Weighted cluster bounds for the t–Jz model on a two-dimensional net with hexagons, 10-rings and six sites per cell at n = 1/2

Spin-½ electrons move on an infinite two-dimensional lattice with sites A, B, C, D, E and F in each cell, and the operators c are projected so that no site is doubly occupied. Each cell's bonds, with the far end's cell offset in brackets, are of four types:
  α: A–E, B–F
  β: B–C, D–E, C–B(1,0), E–D(1,0)
  γ: B–E
  δ: F–A(1,1)
Coordination numbers are 2 for A, C, D and F, and 4 for B and E.

  H = Σ_bonds [−t T_ij + Jz(Sᶻ_i Sᶻ_j − (1/4) n_i n_j)],

with T_ij = Σ_σ (c†_iσ c_jσ + h.c.), n_i = n_i↑ + n_i↓ and S_i the spin at i. Here t = 1 and Jz = 0.3. There are n = 1/2 electrons per site, or 3 per cell, with any magnetization, and e is the ground-state energy per site. How well do clusters of 2 to 9 sites bound e from below?

Bounds are rounded outwards (lower ones down, upper ones up). Unless stated otherwise, gaps and percentages come from the printed numbers.

Single bonds. First write H as a sum of two-site operators h.
  α, 2 per cell (1 = A, 2 = E): h = −T_12 + 0.3 Sᶻ_1 Sᶻ_2 − 0.075 n_1 n_2. With N = 0 to 2 electrons the lowest levels are 0, −1 and −0.15.
  β, 4 per cell (1 = B, 2 = C): the same h as α.
  γ, 1 per cell (1 = B, 2 = E): the same h as α.
  δ, 1 per cell (1 = F, 2 = A): the same h as α.
The minima add, so e ≥ [2 × (−1) + 4 × (−1) − 1 − 1]/6 ≥ −1.3334.

Upper bounds come from trial states. Uncorrelated sites, filled at random, have energy −0.025. A Fermi sea with one fixed spin direction on each site (a net spin of 0.25 per site) gives e ≤ −0.7206. Separate strips holding 15/16 of the bonds, in matrix-product states of bond dimension 50, give e ≤ −0.6872. A gap is the distance from a lower bound to −0.7206, relative to the energy −0.025 + 0.7206 = 0.6956 gained over the uncorrelated sites.

Anderson's clusters. Averaging a ground state over the lattice's symmetries keeps its energy and gives equivalent terms equal means. The equivalent sites are A ~ F, B ~ E and C ~ D. So if a cluster operator h has the same total coefficient, for each type of term, as one cell of H − μ Σ n_i, then 6e − 3μ = ⟨h⟩, which is at least the lowest level λ of h over all sectors of particle number and Sᶻ. Each bound has its own best μ, and a cluster's means refer to a mixture of the lowest states of h with the right density. Several clusters (I, II, …) may share h, and then their λ add. In equal sharing, each of them counts once for every symmetric copy that it has per cell. The table gives the lower bound on e when each total is shared equally, and when the shares are optimized. Sites are named by position, so B10 is site B of cell (1,0).
row | sites | shape | bonds | largest sector | equal weights | optimized | gap | seconds
(a) | A00 D00 E00; B00 C00 E00; B00 F00 A11 | path; path; path | 1α 1β; 1β 1γ; 1α 1δ | 6 | −0.9989 | −0.9946 | 39% | 0.1
(b) | B00 F00 A11; B00 C00 E00 | path; path | 1α 1δ; 1β 1γ | 6 | −1.0754 | −1.0753 | 51% | <0.1
(c) | A00 B00 D00 E00; B00 C00 F00 A11 | star; path | 1α 1β 1γ; 1α 1β 1δ | 12 | −1.0058 | −0.9880 | 38% | 0.2
(d) | B00 C00 F00 A11; B00 E00 F00 A11 | path; path | 1α 1β 1δ; 1α 1γ 1δ | 12 | −1.0733 | −1.0694 | 50% | 0.1
(e) | B00 C00 E00 F00 A11 | tree | 1α 1β 1γ 1δ | 30 | −0.9486 | −0.9482 | 33% | <0.1
(f) | C00 B10 C10 E10 F10 A21 | tree | 1α 2β 1γ 1δ | 90 | −0.8494 | −0.8470 | 18% | 0.1
(g) | C00 B10 C10 D10 E10 F10 A21 | tree | 1α 3β 1γ 1δ | 210 | −0.8743 | −0.8312 | 16% | 0.4
(h) | B00 C00 B10 C10 E10 F10 A21 | tree | 1α 3β 1γ 1δ | 210 | −0.8605 | −0.8224 | 15% | 0.5
(i) | B00 C00 E00 F00 B10 D10 E10 A11 | 6-ring, two dangling sites | 1α 4β 2γ 1δ | 560 | −0.8966 | −0.8664 | 21% | 1
(j) | B00 C00 B10 C10 E10 F10 B20 A21 | tree | 1α 4β 1γ 1δ | 560 | −0.8906 | −0.8171 | 14% | 1
(k) | B00 C00 E00 F00 B10 D10 E10 F10 A11 | 6-ring, three dangling sites | 2α 4β 2γ 1δ | 1680 | −0.8784 | −0.8547 | 19% | 4
(l) | B00 C00 B10 C10 E10 F10 B20 A21 E21 | tree | 2α 4β 1γ 1δ | 1680 | −0.8866 | −0.8076 | 13% | 3
With equal weights (c), (d), (g), (h), (i), (j), (k) and (l) each lose to some smaller cluster. Optimized, (f) with 6 sites beats every equal-weight row. At equal size, optimized (j) beats (i) and (l) beats (k) despite having fewer bonds.

Number the sites as listed, from 1. Row (c) has bonds α 14, β 34, γ 24 in I and α 13, β 12, δ 34 in II. Its optimized weights, at μ = 0, round to
  h on I = −1.38 T_14 − 3.66 T_34 − T_24 + 0.66 Sᶻ_1 Sᶻ_4 + 0.49 Sᶻ_3 Sᶻ_4 + 0.3 Sᶻ_2 Sᶻ_4 + 0.29 n_1 n_4 + 0.27 n_3 n_4 − 0.075 n_2 n_4 − 0.36 n_1 − 0.22 n_2 − 0.37 n_4 − 0.37 n_3.
  h on II = −0.62 T_13 − 0.34 T_12 − T_34 − 0.06 Sᶻ_1 Sᶻ_3 + 0.71 Sᶻ_1 Sᶻ_2 + 0.3 Sᶻ_3 Sᶻ_4 − 0.44 n_1 n_3 − 0.57 n_1 n_2 − 0.075 n_3 n_4 + 0.29 n_3 + 0.07 n_4 + 0.59 n_1 + 0.37 n_2.
With 0, 1, 2, … electrons the lowest levels are about 0.00, −4.40, −4.975, −4.977, −1.20 on I; 0.00, −0.952, −0.953, −0.955, −0.03 on II. The proved minima give e ≥ [−4.9774 − 0.9547]/6 ≥ −0.9887. A separate certificate, not shown, has less rounded coefficients, and its own minima over all particle numbers give −0.9880.

Row (e) has bonds α 14, β 12, γ 13, δ 45. Its optimized weights, at μ = −0.12, round to
  h = −2 T_14 − 4 T_12 − T_13 − T_45 + 0.6 Sᶻ_1 Sᶻ_4 + 1.2 Sᶻ_1 Sᶻ_2 + 0.3 Sᶻ_1 Sᶻ_3 + 0.3 Sᶻ_4 Sᶻ_5 − 0.15 n_1 n_4 − 0.3 n_1 n_2 − 0.075 n_1 n_3 − 0.075 n_4 n_5 + 0.19 n_4 + 0.05 n_5 + 0.19 n_1 + 0.05 n_3 + 0.24 n_2.
The levels are about 0.00, −4.40, −5.330, −5.328, −4.48, −0.48. The proved minimum gives e ≥ [−5.3298 − 0.12 × 3]/6 = −0.9483. A separate certificate with less rounded coefficients gives −0.9482.

Row (f) has bonds α 25, β 12 23, γ 24, δ 56. Its optimized weights, at μ = 0, round to
  h = −2 T_25 − 4(T_12 + T_23)/2 − T_24 − T_56 + 0.6 Sᶻ_2 Sᶻ_5 + 1.2(Sᶻ_1 Sᶻ_2 + Sᶻ_2 Sᶻ_3)/2 + 0.3 Sᶻ_2 Sᶻ_4 + 0.3 Sᶻ_5 Sᶻ_6 − 0.15 n_2 n_5 − 0.3(n_1 n_2 + n_2 n_3)/2 − 0.075 n_2 n_4 − 0.075 n_5 n_6 − 0.07 n_5 + 0.07 n_6 + 0.17 n_2 − 0.17 n_4.
The levels are about 0.00, −3.59, −4.78, −5.082, −4.93, −4.11, −1.20. The proved minimum gives e ≥ −5.0819/6 ≥ −0.8470.

Row (j) has bonds α 36, β 12 23 34 47, γ 35, δ 68. In its certificate, at μ = −0.08, h is the sum over rows of the coefficient times the average of the operators.
operators | equal share | mean at equal shares (uncertified) | optimized coefficient, rounded
T_ij on β bonds, total −4:
  T_12, T_47 | 1/2 | 0.91 | −0.74
  T_23, T_34 | 1/2 | 0.35 | −3.26
Sᶻ_i Sᶻ_j on β bonds, total 1.2:
  Sᶻ_1 Sᶻ_2, Sᶻ_4 Sᶻ_7 | 1/2 | −0.01 | 0.84
  Sᶻ_2 Sᶻ_3, Sᶻ_3 Sᶻ_4 | 1/2 | −0.03 | 0.36
n_i n_j on β bonds, total −0.3:
  n_1 n_2, n_4 n_7 | 1/2 | 0.05 | −0.56
  n_2 n_3, n_3 n_4 | 1/2 | 0.24 | 0.26
n_i on A and F, total 0.16:
  n_6 | 1/2 | 0.51 | 0.07
  n_8 | 1/2 | 0.49 | 0.09
n_i on B and E, total 0.16:
  n_1, n_7 | 1/2 | 0.51 | 0.27
  n_3 | 1/4 | 0.53 | 0.01
  n_5 | 1/4 | 0.45 | −0.12
The terms that leave no choice add −2 T_36 − T_35 − T_68 + 0.6 Sᶻ_3 Sᶻ_6 − 0.15 n_3 n_6 + 0.3 Sᶻ_3 Sᶻ_5 − 0.075 n_3 n_5 + 0.3 Sᶻ_6 Sᶻ_8 − 0.075 n_6 n_8 + 0.16(n_2 + n_4)/2.
The levels are about 0.00, −3.25, −4.28, −4.56, −4.662, −4.653, −4.40, −3.66, −0.72. The proved minimum gives e ≥ [−4.6622 − 0.08 × 3]/6 ≥ −0.8171. Equal weights let ⟨T_12⟩ exceed ⟨T_23⟩ by 0.56, and the optimum brings both to about 0.59.

Reweighting (j) gains 0.0735, or 43% of its gap at equal weights. By the unrounded bounds of separate runs, reweighting only T_ij gives 97% of that gain, only n_i n_j gives 40%, only Sᶻ_i Sᶻ_j gives 3% and only n_i gives 1%. Reweighting all but T_ij gives 91%, all but n_i n_j gives over 99%, all but Sᶻ_i Sᶻ_j gives over 99% and all but n_i gives 98%.

The gap 0.0965 of (j) splits among the terms of H by the difference of their uncertified means:
term | coefficient per site | mean in the bound | in the best trial state | part of the gap
T_ij on α bonds | −1/3 | 0.5239 | 0.4201 | 0.035
T_ij on β bonds | −2/3 | 0.5939 | 0.5531 | 0.027
T_ij on γ bonds | −1/6 | 0.5287 | 0.3439 | 0.031
T_ij on δ bonds | −1/6 | 0.7990 | 0.8199 | −0.003
Sᶻ_i Sᶻ_j on β bonds | 0.2 | −0.0205 | 0.0000 | 0.004
Sᶻ_i Sᶻ_j on γ bonds | 0.05 | −0.0424 | 0.0000 | 0.002
Six smaller terms, not listed, make up 0.001.

Result: −0.8076 ≤ e ≤ −0.7206, a gap of 13%. The lower bound comes from row (l), by a separate certificate that is not shown.